The order of the low levels of HeH₃³⁺ (centred triangle, R = 1.5 bohr)

Two electrons move in the continuum around fixed nuclei: He, H(2) and H(3) form an equilateral triangle, at a distance R from H(1) at its centre, where R = 1.5. In atomic units Ĥ = h₁ + h₂ + 1/r₁₂, with h = −∇²/2 − 1/r_H(1) − 2/r_He − 1/r_H(2) − 1/r_H(3). Energies omit the nuclear repulsion, 2·1/1.5 + 2/1.5 + 1/2.598 + 2·2/2.598 ≈ 4.591. The point group is C2v, with H(1) at (0, 0, −0.30), He at (0, 0, 1.20), H(2) at (0, 1.30, −1.05) and H(3) at (0, −1.30, −1.05). Levels are numbered 1¹A₁, 2¹A₁, … in each sector. How much of their order can be proved?

Bounds are rounded outwards (lower ones down, upper ones up). Gaps come from the printed numbers.

The states of h below −0.89 are counted by the eigenvalues above 1 of its Birman–Schwinger kernel. Expanding that in 1540 Sturmians, with a bound on the rest, shows that eigenvalue number 15 is at most 0.974, so there are only 14: 7×a₁ + 3×b₂ + 3×b₁ + a₂. Gaussian orbitals |i⟩ approximate those, and 3×a₁ + b₂ + 2×b₁ more allow for correlation. Bounds on their residuals prove h ≥ Σ eᵢ|i⟩⟨i| − 0.89(1 − P), where P projects on all 20. These are the main ones used below, with their radius about the centre of charge, their mean inverse distance from each kind of centre (which shows where they sit) and their e:

orbital | √⟨r²⟩ | ⟨1/r_H(1)⟩ | ⟨1/r_He⟩ | ⟨1/r_H(2)⟩ | e
1a₁ | 1.29 | 0.86 | 1.79 | 0.44 | −3.539
2a₁ | 1.44 | 1.11 | 0.86 | 0.70 | −2.681
1b₂ | 1.86 | 0.68 | 0.48 | 0.79 | −2.107
1b₁ | 1.93 | 0.63 | 0.59 | 0.45 | −1.777
3a₁ | 2.2 | 0.79 | 0.54 | 0.61 | −1.660
2b₂ | 2.3 | 0.50 | 0.60 | 0.51 | −1.467
4a₁ | 2.5 | 0.48 | 0.58 | 0.42 | −1.420

Without repulsion a configuration has its bare energy, the sum of its e. A state with an electron outside P is only known to lie above −3.539 − 0.89 = −4.429, a ceiling on every bound from these orbitals. Bazley's projection restores part of the repulsion: by Cauchy–Schwarz, 1/r₁₂ is at least the operator that is (Q r₁₂ Q)⁻¹ on a set Q of configurations and 0 elsewhere, so that replacement lowers every level. Here Q holds all 400 products, and the true Ĥ in the same space gives upper bounds (13 s). Each gap is relative to the level's distance below the one-electron ion at −3.538.

level | leading configuration (uncertified) | its bare energy | lower | upper | gap
1¹A₁ | (1a₁)² 86% | −3.539 − 3.539 = −7.078 | −6.178 | −6.123 | 2.1%
1³A₁ | 1a₁ 2a₁ 98% | −3.539 − 2.681 = −6.220 | −5.711 | −5.699 | 0.56%
2¹A₁ | 1a₁ 2a₁ 79% | −3.539 − 2.681 = −6.220 | −5.465 | −5.385 | 4.3%
1³B₂ | 1a₁ 1b₂ 98% | −3.539 − 2.107 = −5.646 | −5.202 | −5.185 | 1.0%
1¹B₂ | 1a₁ 1b₂ 95% | −3.539 − 2.107 = −5.646 | −5.172 | −5.146 | 1.6%
1³B₁ | 1a₁ 1b₁ 95% | −3.539 − 1.777 = −5.316 | −4.825 | −4.812 | 1.0%
1¹B₁ | 1a₁ 1b₁ 89% | −3.539 − 1.777 = −5.316 | −4.776 | −4.753 | 1.9%
2³A₁ | 1a₁ 3a₁ 95% | −3.539 − 1.660 = −5.199 | −4.759 | −4.738 | 1.8%
3¹A₁ | (2a₁)² 86% | −2.681 − 2.681 = −5.362 | −4.730 | −4.683 | 4.1%
4¹A₁ | 1a₁ 3a₁ 81% | −3.539 − 1.660 = −5.199 | −4.684 | −4.636 | 4.4%
3³A₁ | 1a₁ 4a₁ 97% | −3.539 − 1.420 = −4.959 | −4.551 | −4.524 | 2.7%
2³B₂ | 1a₁ 2b₂ 95% | −3.539 − 1.467 = −5.006 | −4.545 | −4.502 | 4.5%
5¹A₁ | 1a₁ 4a₁ 67% | −3.539 − 1.420 = −4.959 | −4.508 | −4.448 | 6.6%
2¹B₂ | 1a₁ 2b₂ 86% | −3.539 − 1.467 = −5.006 | −4.507 | −4.440 | 7.4%

The same calculation puts every other level at −4.429 or above, so exactly 8·1 + 6·3 = 26 states lie lower, counting each level's spin and spatial degeneracy. The proved order is 1¹A₁ < 1³A₁ < 2¹A₁ < 1³B₂ < 1¹B₂ < 1³B₁ < {1¹B₁, 2³A₁} < {3¹A₁, 4¹A₁} < {3³A₁, 2³B₂, 5¹A₁, 2¹B₂}, with chains of overlapping enclosures in braces. Within braces, 3³A₁ lies below 5¹A₁ and 2¹B₂. Repulsion puts 2³A₁ below 3¹A₁, although 1a₁ 3a₁ starts 0.163 above (2a₁)².

Separate Temple–Lehmann bounds with correlated Gaussians narrow 1¹A₁ to [−6.1299143, −6.1298640], 1³A₁ to [−5.7002940, −5.7002540] and 1³B₂ to [−5.1884760, −5.1883981].

Where one configuration makes up at least half of both a triplet and a singlet of the same symmetry, the best of these enclosures test Hund's rule. The means are those of the pure configuration in each spin:

configuration | levels | ⟨r₁₂⟩ | ⟨1/r₁₂⟩ | singlet − triplet | lower level
1a₁ 2a₁ | 1³A₁, 2¹A₁ | 2.11, 1.66 | 0.540, 0.876 | [0.2352540, 0.3152940] | triplet
1a₁ 1b₂ | 1³B₂, 1¹B₂ | 2.38, 2.23 | 0.478, 0.550 | [0.0163981, 0.0424760] | triplet
1a₁ 1b₁ | 1³B₁, 1¹B₁ | 2.18, 1.99 | 0.536, 0.646 | [0.036, 0.072] | triplet
1a₁ 3a₁ | 2³A₁, 4¹A₁ | 2.56, 2.46 | 0.479, 0.604 | [0.054, 0.123] | triplet
1a₁ 4a₁ | 3³A₁, 5¹A₁ | 2.60, 2.56 | 0.449, 0.526 | [0.016, 0.103] | triplet
1a₁ 2b₂ | 2³B₂, 2¹B₂ | 2.33, 2.21 | 0.518, 0.610 | [−0.005, 0.105] | undecided